Ground-state bootstrap of a soft mode with three components

On the whole of ℝ³, with ħ = 1, H = ½(p_x² + p_y² + p_z²) + V and
  V = (x² + y² + z²) + 0.25(x² + y² + z²)² + 0.25(x²y² + x²z² + y²z²) + 0.5(x² + y² + z²)³ − 0.5x².
Bound the ground energy E₀ on both sides.

Bounds, including derived ones, are rounded outwards (lower ones down, upper ones up). Widths, growth factors and percentages come from the printed numbers, and keep two significant digits.

Expanded, V = 0.5x⁶ + 1.5x⁴y² + 1.5x⁴z² + 1.5x²y⁴ + 3x²y²z² + 1.5x²z⁴ + 0.5y⁶ + 1.5y⁴z² + 1.5y²z⁴ + 0.5z⁶ + 0.25x⁴ + 0.75x²y² + 0.75x²z² + 0.25y⁴ + 0.75y²z² + 0.25z⁴ + 0.5x² + y² + z². The ground state is invariant under z → −z, y → −y, x → −x and (y, z) → (z, y). The partial derivatives of V are
  V_x = 3x⁵ + 6x³y² + 6x³z² + 3xy⁴ + 6xy²z² + 3xz⁴ + x³ + 1.5xy² + 1.5xz² + x
  V_y = 3x⁴y + 6x²y³ + 6x²yz² + 3y⁵ + 6y³z² + 3yz⁴ + 1.5x²y + y³ + 1.5yz² + 2y
  V_z = 3x⁴z + 6x²y²z + 6x²z³ + 3y⁴z + 6y²z³ + 3z⁵ + 1.5x²z + 1.5y²z + z³ + 2z
Stationarity, ⟨[H, O]⟩ = 0, gives
  O = xp_x: ⟨p_x²⟩ = 3⟨x⁶⟩ + 6⟨x⁴y²⟩ + 6⟨x⁴z²⟩ + 3⟨x²y⁴⟩ + 6⟨x²y²z²⟩ + 3⟨x²z⁴⟩ + ⟨x⁴⟩ + 1.5⟨x²y²⟩ + 1.5⟨x²z²⟩ + ⟨x²⟩
  O = yp_y: ⟨p_y²⟩ = 3⟨x⁴y²⟩ + 6⟨x²y⁴⟩ + 6⟨x²y²z²⟩ + 3⟨y⁶⟩ + 6⟨y⁴z²⟩ + 3⟨y²z⁴⟩ + 1.5⟨x²y²⟩ + ⟨y⁴⟩ + 1.5⟨y²z²⟩ + 2⟨y²⟩
So E₀ = ⟨ε⟩, with ε = 2x⁶ + 6x⁴y² + 6x⁴z² + 6x²y⁴ + 12x²y²z² + 6x²z⁴ + 2y⁶ + 6y⁴z² + 6y²z⁴ + 2z⁶ + 0.75x⁴ + 2.25x²y² + 2.25x²z² + 0.75y⁴ + 2.25y²z² + 0.75z⁴ + x² + 2y² + 2z².

Every state has ⟨O†O⟩ ≥ 0, and the ground state also has ⟨O†[H, O]⟩ ≥ 0, as O cannot lower its energy. For O = ∂_x + W, with a polynomial W, these are ⟨P⟩ ≥ 0 and ⟨N⟩ ≥ 0, where
  P = xV_x + W² − W_x, N = ½V_xx − 2WV_x + 0.5|∇W|², and likewise in the other variables.

From below:
  O = ∂_x + 1.7x + 0.6x³ + 0.7xy² + 0.7xz²: P₁ = 3.36x⁶ + 6.84x⁴y² + 6.84x⁴z² + 3.49x²y⁴ + 6.98x²y²z² + 3.49x²z⁴ + 3.04x⁴ + 3.88x²y² + 3.88x²z² + 2.09x² − 0.7y² − 0.7z² − 1.7
  O = ∂_y + 2y + 0.5x²y + 0.5y³ + 0.5yz²: P₂ = 3.25x⁴y² + 6.5x²y⁴ + 6.5x²y²z² + 3.25y⁶ + 6.5y⁴z² + 3.25y²z⁴ + 3.5x²y² + 3y⁴ + 3.5y²z² − 0.5x² + 4.5y² − 0.5z² − 2
  O = ∂_z + 2z + 0.5x²z + 0.5y²z + 0.5z³: P₃ = 3.25x⁴z² + 6.5x²y²z² + 6.5x²z⁴ + 3.25y⁴z² + 6.5y²z⁴ + 3.25z⁶ + 3.5x²z² + 3.5y²z² + 3z⁴ − 0.5x² − 0.5y² + 4.5z² − 2
  ε − 0.499P₁ − 0.497P₂ − 0.497P₃ = 0.32336x⁶ + 0.97159x⁴y² + 0.97159x⁴z² + 1.02799x²y⁴ + 2.05598x²y²z² + 1.02799x²z⁴ + 0.38475y⁶ + 1.15425y⁴z² + 1.15425y²z⁴ + 0.38475z⁶ − 0.76696x⁴ − 1.42562x²y² − 1.42562x²z² − 0.741y⁴ − 1.229y²z² − 0.741z⁴ + 0.45409x² + 0.3613y² + 0.3613z² + 2.8363
This equals 2.833 + Σ vᵀGv, where the positive pivots of G's Gaussian elimination show that it is a sum of squares:
  v = (x², 1), G = [0.00084, −0.000905; −0.000905, 0.0033], pivots ≈ 8.4×10⁻⁴, 0.0023
  v = (xz², xy², x³, x), G = [0.44999, 0.42499, 0.359095, −0.42681; 0.42499, 0.44999, 0.359095, −0.42681; 0.359095, 0.359095, 0.32336, −0.3839; −0.42681, −0.42681, −0.3839, 0.4559], pivots ≈ 0.45, 0.049, 0.029, 1.2×10⁻⁴
  v = (yz², y³, x²y, y), G = [0.55125, 0.301475, 0.3015, −0.3072; 0.301475, 0.38475, 0.289, −0.3705; 0.3015, 0.289, 0.2534, −0.286; −0.3072, −0.3705, −0.286, 0.3613], pivots ≈ 0.55, 0.22, 0.018, 0.0029
  v = (z³, y²z, x²z, z), G = [0.38475, 0.3015, 0.289, −0.3705; 0.3015, 0.5513, 0.3015, −0.3073; 0.289, 0.3015, 0.2534, −0.286; −0.3705, −0.3073, −0.286, 0.3613], pivots ≈ 0.38, 0.32, 0.018, 0.0029
Hence E₀ ≥ 2.833.

Give weight 1 to x, y and z and weight 3 to each momentum. Both conditions, for all O up to a total weight, and stationarity, for products of two such O, form a semidefinite program in the moments. Its least and greatest ⟨H⟩ bound E₀, and its duals are checked exactly. The width between the bounds is relative to the zero-point energy, E₀ − min V ≈ 2.91.

constraints | free moments | lower | upper | width | seconds
⟨V⟩ with position moments only | 12 | −0.0001 | none | — | 0.03
weight 3, without ⟨O†[H, O]⟩ ≥ 0 | 12 | 2.851 | none | — | 0.05
weight 3 (23 operators) | 16 | 2.851 | 3.29 | 0.15 | 0.08
weight 4 (47 operators) | 34 | 2.894 | 2.9223 | 0.0097 | 0.2
weight 5 (86 operators) | 59 | 2.91363 | 2.91508 | 5.0×10⁻⁴ | 0.6
weight 6 (150 operators) | 93 | 2.914413 | 2.914455 | 1.4×10⁻⁵ | 2
weight 7 (249 operators) | 145 | 2.91443023 | 2.91443026 | 1.0×10⁻⁸ | 11

Trial states give E₀ ≤ 2.936 (Hartree product) and E₀ ≤ 2.91443030 (24 oscillator states a variable). The bootstrap's upper bound passes the first at weight 4.

With constraints left out at weight 5, each bound's distance from the opposite end of the best interval, [2.91443023, 2.91443026], grows by the factor in brackets:

restriction | lower | upper
momenta appear in no product | 2.9088 (×7.0) | 3.27 (×550)
no O above weight 3 mixes variables | 2.887 (×34) | 3.15 (×360)
no O above weight 3 mixes three variables | 2.91356 (×1.1) | 2.9158 (×2.1)
⟨O†[H, O]⟩ ≥ 0 only to weight 4, stationarity kept | 2.91361 (×1.0) | 2.9217 (×11)
no O of weight 5 acts on y or z | 2.898 (×21) | 2.9223 (×12)

The same constraints bound other means. The further columns are uncertified.

mean of | certified at weight 5 | a loose optimum at weight 3, without ⟨O†[H, O]⟩ ≥ 0 | Hartree product state
x² | [0.21221, 0.21262] | 0.21 | 0.21
y² | [0.19728, 0.19766] | 0.20 | 0.19
x²y² | [0.03862, 0.03874] | 0.042 | 0.040
y²z² | [0.03611, 0.03626] | 0.039 | 0.038
x⁴ | [0.12444, 0.12481] | 0.14 | 0.12
p_x² | [1.20487, 1.20580] | 1.17 | 1.22

The covariance of x² and y² is in [−0.00341, −0.00312], so they are anticorrelated. O = x − 0.09x³ − 0.09xy² − 0.09xz² has zero mean, ⟨O[H, O]⟩ ≤ 0.4161 and ⟨O²⟩ ≥ 0.1779, so E₁ − E₀ ≤ 2.339 (diagonalization gives 2.337). A Gaussian with variances 0.2, 0.19 and 0.19 gives E₀ ≤ 2.9687, above the best upper bound by 1.9% of the zero-point energy.